A one-dimensional cluster A₄B₂ with contact forces

The real line holds four bosons A of mass 1 and two bosons B of mass 2. H = Σpᵢ²/2mᵢ + Σgᵢⱼδ(xᵢ − xⱼ) over 15 pairs (ħ = 1), where g(AA) = −1, g(AB) = −2 and g(BB) = −1. Is A₄B₂ stable, and where is the bottom E of its spectrum?

Decimal bounds, including those on the margin of stability, are rounded outwards (lower ones down, upper ones up). Percentages come from the printed bounds.

A pair of reduced mass μ has the cusp exp(−κ|x|), with κ = −μg: κ(AA) = 1 × 1/2 = 1/2, κ(AB) = 2 × 2/3 = 4/3 and κ(BB) = 1 × 1 = 1. So A₂ is bound at −½ × 1/2 × 1 = −1/4, AB is bound at −½ × 4/3 × 2 = −4/3 and B₂ is bound at −½ × 1 × 1 = −1/2.

Hall–Post: the internal kinetic energy is the sum of the pairs' relative ones with weights (mᵢ + mⱼ)/8, and each weight divides that pair's energy. That gives E ≥ −6 × (1/4)/(1/4) − 8 × (4/3)/(3/8) − (1/2)/(1/2) = −319/9 ≥ −35.4445.

Barta: E is at least the least Hψ/ψ of any positive ψ. The product ψ of the 15 cusps cancels every δ, and decays in each gap at the rate a = Σκ of the pairs spanning it. With vᵢ = −∂ᵢ ln ψ/mᵢ, the nine orderings up to reflection have
ordering | a | v | Hψ/ψ = −Σ½mv² | probability
AAAABB | 25/6, 22/3, 19/2, 32/3, 19/3 | −25/6, −19/6, −13/6, −7/6, 13/6, 19/6 | −283/9 | 0.0791
AAABAB | 25/6, 22/3, 19/2, 47/6, 19/3 | −25/6, −19/6, −13/6, 5/6, 3/2, 19/6 | −251/9 | 0.1077
AAABBA | 25/6, 22/3, 19/2, 47/6, 25/6 | −25/6, −19/6, −13/6, 5/6, 11/6, 25/6 | −259/9 | 0.1638
AABAAB | 25/6, 22/3, 25/3, 47/6, 19/3 | −25/6, −19/6, −1/2, 1/2, 3/2, 19/6 | −227/9 | 0.1228
AABABA | 25/6, 22/3, 25/3, 47/6, 25/6 | −25/6, −19/6, −1/2, 1/2, 11/6, 25/6 | −235/9 | 0.1867
AABBAA | 25/6, 22/3, 25/3, 22/3, 25/6 | −25/6, −19/6, −1/2, 1/2, 19/6, 25/6 | −251/9 | 0.0997
ABAAAB | 25/6, 47/6, 25/3, 47/6, 19/3 | −25/6, −11/6, −1/2, 1/2, 3/2, 19/6 | −211/9 | 0.1150
ABAABA | 25/6, 47/6, 25/3, 47/6, 25/6 | −25/6, −11/6, −1/2, 1/2, 11/6, 25/6 | −73/3 | 0.0874
BAAAAB | 19/3, 47/6, 25/3, 47/6, 19/3 | −19/6, −3/2, −1/2, 1/2, 3/2, 19/6 | −203/9 | 0.0378
The least value, in AAAABB, proves E ≥ −283/9 ≥ −31.4445. The probabilities go as 1/Πa, halved for AABBAA, ABAABA and BAAAAB with no separate mirror image, and averaging with their unrounded values gives E ≤ −26.6329.

The v need not be a gradient. Squaring ∂ᵢ + mᵢvᵢ proves E ≥ −max Σ½mv² whenever the separation speeds of two neighbours, before and after their exchange, add up to at least −2g: 2 for AA, 4 for AB and 2 for BB. The optimum rounds to this, with v reversed and negated in mirror images.
ordering | v | Σ½mv²
AAAABB | −3.94, −2.94, −1.94, −0.94, 1.93, 2.93 | 26.717
AAABAB | −4.03, −3.03, −2.03, 0.51, 1.64, 3.22 | 26.74465
AAABBA | −4.02, −3.02, −2.02, 0.72, 1.72, 4.14 | 26.7272
AABAAB | −4.11, −3.11, −0.85, 0.61, 1.61, 3.35 | 26.7092
AABABA | −4.12, −3.12, −0.71, 0.55, 1.96, 4.22 | 26.75555
AABBAA | −4.09, −3.09, −0.5, 0.5, 3.09, 4.09 | 26.7762
ABAAAB | −4.2, −2.18, −0.44, 0.56, 1.56, 3.43 | 26.8077
ABAABA | −4.22, −2.09, −0.5, 0.5, 2.09, 4.22 | 26.7946
BAAAAB | −3.48, −1.5, −0.5, 0.5, 1.5, 3.48 | 26.7208
In AABABA, for instance, AA has 2 × 1 = 2, AB has 2.41 + 1.59 = 4 with ABAABA, BA has 1.26 + 2.74 = 4 with AAABBA, AB has 1.41 + 2.59 = 4 with AABBAA and BA has 2.26 + 1.74 = 4 with AABAAB. Hence E ≥ −26.8077.

For an upper bound, let the rate in a gap depend freely on the two groups that it separates: a = 4.1 for A–A₃B₂, 6.5 for B–A₄B, 7.2 for A₂–A₂B₂, 8 for AB–A₃B, 10.3 for B₂–A₄, 9.3 for A₃–AB₂ and 8.6 for A₂B–A₂B.
ordering | probability, rounded to sum to 1 | v | Σ½mv² | contacts Σga
AAAABB | 0.0848 | −4.1, −3.1, −2.1, −1, 1.9, 3.25 | 30.09 | −4.1 − 7.2 − 9.3 − 20.6 − 6.5 = −47.7
AAABAB | 0.1092 | −4.1, −3.1, −2.1, 0.65, 1.5, 3.25 | 27.53 | −4.1 − 7.2 − 18.6 − 16 − 13 = −58.9
AAABBA | 0.1730 | −4.1, −3.1, −2.1, 0.65, 1.95, 4.1 | 28.05 | −4.1 − 7.2 − 18.6 − 8 − 8.2 = −46.1
AABAAB | 0.1180 | −4.1, −3.1, −0.7, 0.6, 1.5, 3.25 | 25.57 | −4.1 − 14.4 − 17.2 − 8 − 13 = −56.7
AABABA | 0.1871 | −4.1, −3.1, −0.7, 0.6, 1.95, 4.1 | 26.09 | −4.1 − 14.4 − 17.2 − 16 − 8.2 = −59.9
AABBAA | 0.1040 | −4.1, −3.1, −0.7, 0.7, 3.1, 4.1 | 27.40 | −4.1 − 14.4 − 8.6 − 14.4 − 4.1 = −45.6
ABAAAB | 0.1062 | −4.1, −1.95, −0.6, 0.6, 1.5, 3.25 | 24.26 | −8.2 − 16 − 8.6 − 8 − 13 = −53.8
ABAABA | 0.0842 | −4.1, −1.95, −0.6, 0.6, 1.95, 4.1 | 24.78 | −8.2 − 16 − 8.6 − 16 − 8.2 = −57
BAAAAB | 0.0335 | −3.25, −1.5, −0.6, 0.6, 1.5, 3.25 | 23.74 | −13 − 8 − 8.6 − 8 − 13 = −50.6
The unrounded entries give E ≤ −26.6873, and sums of 3, 8 and 24 such functions, which lack in–out correlation between identical particles, give −26.7080, −26.7126 and −26.7153 (1.0 s).

Against E ≤ −26.7153, relative gaps are 33% for Hall–Post, 18% for Barta and 0.13% for the unrounded v, whose bound is −26.7496 (30 ms). Uncertified, the optimum's multipliers (and the trial state) give probability 0.185 (0.187) to AABABA, 0.177 (0.174) to AAABBA and 0.116 (0.118) to AABAAB, the trial state's three likeliest orderings, while ⟨δ⟩ is 1.89 (1.89) for AA, 2.46 (2.45) for AB and 2.76 (2.80) for BB.

The same bound on the fragments gives thresholds of at least −17.1278 for A + A₃B₂, at least −12.0614 for B + A₄B, at least −9.9430 for A₂ + A₂B₂, at least −8.4481 for AB + A₃B, at least −7.2438 for A₂B + A₂B, at least −5.2163 for A₃ + AB₂ and −3 for B₂ + A₄. So A₄B₂ is stable, by at least 9.5875, or about 36% of |E|.